Onsager's bound for 65 ions in an anisotropic harmonic trap

65 classical point ions move in three dimensions: 50 of kind A (charge q = 1) and 15 of kind B (charge q = 2). A pair at distance r has the energy qq′/r, and the trap gives each particle q(x² + 4y² + 9z²)/2. Enclose the lowest energy E₀.

Bounds are rounded outwards (lower ones down, upper ones up), and the balanced spring constants down. Gaps come from the printed bounds.

Onsager's idea is to smear each charge over a ball of radius a. By Newton's theorem that can only lower the repulsions, and it adds the self-energy 3q²/(5a). The result is a charged fluid, whose energy is convex in its density, so it can't lie below the fluid's equilibrium.

The fluid. A uniform ellipsoid with charge Q = 80 cancels the trap if its semi-axes have the product 3Q/14 = 120/7 and its depolarizing factors are 1/14, 2/7 and 9/14. The semi-axes X, Y, Z = 6.53262, 2.37874, 1.10319 balance spring constants of 0.99999, 3.99998, 8.99996, just below the true ones, which keeps the bound valid. Its energy is 0.9Q² R_F(X², Y², Z²) = 5760 × 0.3177576 ≈ 1830.28, with Carlson's elliptic integral.

Smearing also raises a particle's trap energy by (7/5)qa². The two costs are least at a³ = (3/14)q, when the ball has the fluid's density, and then total 0.9q²/a. The table uses the unrounded a.
kind | a | cost each | cost in all
A | 0.5984 | 1.50399 | 75.20
B | 0.7539 | 4.77487 | 71.62
Subtracting 146.82 gives E₀ ≥ 1683.46.

The best of 300 numerical descents gives 1683.46 ≤ E₀ ≤ 1685.65. Smearing adds 6.992 to each of its second moments Σqx², which the table compares with the fluid's.
axis | fluid's edge | farthest particle | fluid's moment | crystal's | smeared crystal's
x | 6.53 | 5.94 | 682.8 | 676.2 | 683.2
y | 2.38 | 1.89 | 90.53 | 84.07 | 91.06
z | 1.10 | 0.66 | 19.47 | 12.36 | 19.35

Overlapping balls account for 15.4% of the gap (uncertified, from unrounded values): 106 AA pairs within 1.20, the closest at 0.89 (7.0%); 82 AB pairs within 1.35, the closest at 1.10 (7.2%) and 10 BB pairs within 1.51, the closest at 1.24 (1.2%). The rest is the smeared crystal's energy above the fluid's. Relative to the correlation energy, 144.6, by which the crystal undercuts the 1830.28 of the fluid, the gap is 1.5%. Other shapes, each at its best size, do no better:
smearing | lower bound | gap
hollow spheres | 1676.12 | 6.6%
Gaussian clouds | 1678.48 | 5.0%
balls of one radius, 0.665 | 1681.50 | 2.9%

By the virial theorem the trap holds a third of E₀, so in any ground state its energy is between 561.15 and 561.89.